Temple's bound for Li₂He₂H¹⁰⁺ as a piece of the body-centred cubic lattice

Nuclei 1–5, of charges 3, 2, 1, 3, 2, are fixed at (0,1,1), (1,0,0), (2,1,1), (2,3,1) and (3,2,2), in units of 1.5/√3. An electron in ℝ³, at distances r₁, …, r₅ from them, has H = −½Δ − 3/r₁ − 2/r₂ − 1/r₃ − 3/r₄ − 2/r₅ in atomic units. We enclose its ground energy E from a trial function's mean ⟨H⟩ and variance σ².

Bounds are rounded outwards (lower ones down, upper ones up), and gaps come from the printed numbers. Each basis's ⟨H⟩ and Eckart's numerator are rounded up, and ρ and Eckart's denominator down.

The point group C₂ makes the sites within {1,4} and {2,5} equivalent. The distances, which the sums use unrounded, are
site | to 1 | to 2 | to 3 | to 4 | to 5 | others' charge/distance, summed | ⟨H⟩ in its 1s orbital
1 | 0 | 1.5 | 1.73 | 2.45 | 2.87 | 3.83 | −8.33
2 | 1.5 | 0 | 1.5 | 2.87 | 3 | 4.38 | −6.35
3 | 1.73 | 1.5 | 0 | 1.73 | 1.5 | 6.13 | −6.00

The ground state has no node, so the group leaves it unchanged, and all trial functions below are invariant too. If ρ is at most the next level of that symmetry, then ⟨(H−E)(H−ρ)⟩ ≥ 0, so E ≥ ⟨H⟩ − σ²/(ρ − ⟨H⟩) once ⟨H⟩ < ρ. Birman–Schwinger with N Sturmian shells on each of the 5 sites and a bounded tail certifies these floors under the first three such levels:
N | lowest | second | third | time
2 | −16.1 | −12.6 | −9.44 | 20 ms
4 | −10.8 | −7.76 | −6.42 | 30 ms
6 | −9.22 | −6.90 | −5.91 | 90 ms
8 | −8.78 | −6.71 | −5.77 | 0.3 s
11 | −8.587 | −6.625 | −5.707 | 2.8 s
So take ρ = −6.63.

As a first trial function u, add up
e^(−0.6rᵢ²) + 10e^(−3rᵢ²) + 9e^(−20rᵢ²) for i = 1,4;
e^(−3rᵢ²) for i = 2,5;
e^(−0.6r₃²).
With T = −½Δ and V = T − H, normalized u has ⟨T⟩ = 3.94, ⟨V⟩ = 12.26, ‖Tu‖² = 59.7, 2⟨Tu,Vu⟩ = 185.9 and ⟨V²⟩ = 214.3. So ⟨H⟩ is in [−8.33, −8.32] and σ² = ‖Hu‖² − ⟨H⟩² ≈ 59.7 − 185.9 + 214.3 − 69.2, from unrounded integrals, is at most 18.9, which gives E ≥ −8.33 − 18.9/1.69 ≥ −19.6.

Now give each site Gaussians with exponents 0.15×2.5ʲ, j = 0–31 for s, 1–10 for p, 1–6 for d and 2–4 for f, and keep their combinations of that symmetry; the interval integrals take 6.1 s. Temple uses the Ritz vector, and Lehmann's bound is Temple's maximized over the basis, which grows in j or in angular momentum, whichever gives the smaller σ². The split is the percentage of σ² within 0.05 of a site, from 0.05 to 0.5, and beyond 0.5 (uncertified).
basis | size | ⟨H⟩ | σ² ≤ | split | Temple | Lehmann | its gap/(−E)
s, j≤3 | 12 | −7.877 | 16.3 | 39/52/9 | −20.95 | −15.45 | 90%
sp, j≤3 | 33 | −7.973 | 15.0 | 41/52/7 | −19.15 | −12.59 | 55%
sp, j≤6 | 63 | −8.438 | 14.9 | 88/12/<1 | −16.68 | −10.95 | 30%
sp, j≤10 | 103 | −8.456 | 3.16 | 99/<1/1 | −10.19 | −9.26 | 9.5%
sp, j≤15 | 118 | −8.456 | 0.354 | 93/1/6 | −8.65 | −8.62 | 1.9%
sp, j≤20 | 133 | −8.4561 | 0.0594 | 58/7/35 | −8.489 | −8.486 | 0.35%
sp, j≤25 | 148 | −8.4561 | 0.0291 | 14/15/71 | −8.473 | −8.469 | 0.15%
spd, j≤25 | 226 | −8.45839 | 0.00579 | 60/8/32 | −8.4616 | −8.4613 | 0.034%
spd, j≤31 | 244 | −8.45839 | 0.00266 | 13/17/70 | −8.4599 | −8.4596 | 0.014%
spdf, j≤31 | 295 | −8.458496 | 0.000821 | 34/18/48 | −8.45895 | −8.45885 | 0.0042%
In the last row Temple's bound is 0.000821/1.83 ≈ 0.00045 under ⟨H⟩, and beats the Sturmian floor −8.587.

Raising the top exponent from 1431 to 139698 divides σ² by 8.9 and lifts Temple's bound by 1.5, while the unrounded ⟨H⟩ moves by 8×10⁻⁵. A missing cusp costs variance in proportion to (charge × ψ)² at the site. The best ψ has |ψ| = 2.0 at {1,4}, |ψ| = 0.16 at {2,5} and |ψ| = 0.12 at {3}, which, counting every site, predicts shares of 100%, <1% and <1%; within 0.05 of the sites, the row sp, j≤10 has 100%, <1% and <1%. In the row sp, j≤6, Lehmann's vector cuts Temple's error, measured from −8.458496, 3.3-fold although only 40% of it is the wanted state; 55% is the last row's second Ritz state, at −6.57.

Leaving out some of the 295 functions moves the two unrounded bounds as follows:
left out | ⟨H⟩ rises by | Lehmann falls by
j>10 | 8.3×10⁻⁵ | 0.70
exponents up to 0.375 | 6.6×10⁻⁵ | 0.00021
p | 0.0082 | 0.033
d | 0.0015 | 0.0060
f | 0.00011 | 0.00071
those on {1,4} | 1.0 | 0.78
those on {2,5} | 0.0063 | 0.0052
those on {3} | 0.00090 | 0.0019

The second level's floor from N = 2, −12.6, is under E itself and can't serve as ρ. With ρ = −7.76 from N = 4, Temple's last gap would be 0.0012 in place of 0.00045. Ignoring symmetry, ρ couldn't exceed the first excited level, about −8.3678 (uncertified), which would widen the gap at least 20-fold. Lehmann's method with two levels under ρ = −5.71 gives E ≥ −8.45873. Its floor for the second level of this symmetry, with the second Ritz value, puts that level in [−6.57184, −6.57140], which is [1.88665, 1.88733] above E. By Eckart's inequality, at most (⟨H⟩ − E)/(ρ − E) ≤ 0.00024/1.82 ≤ 0.00014 of the last Ritz vector's squared norm lies outside the true state. Altogether −8.45873 ≤ E ≤ −8.458496.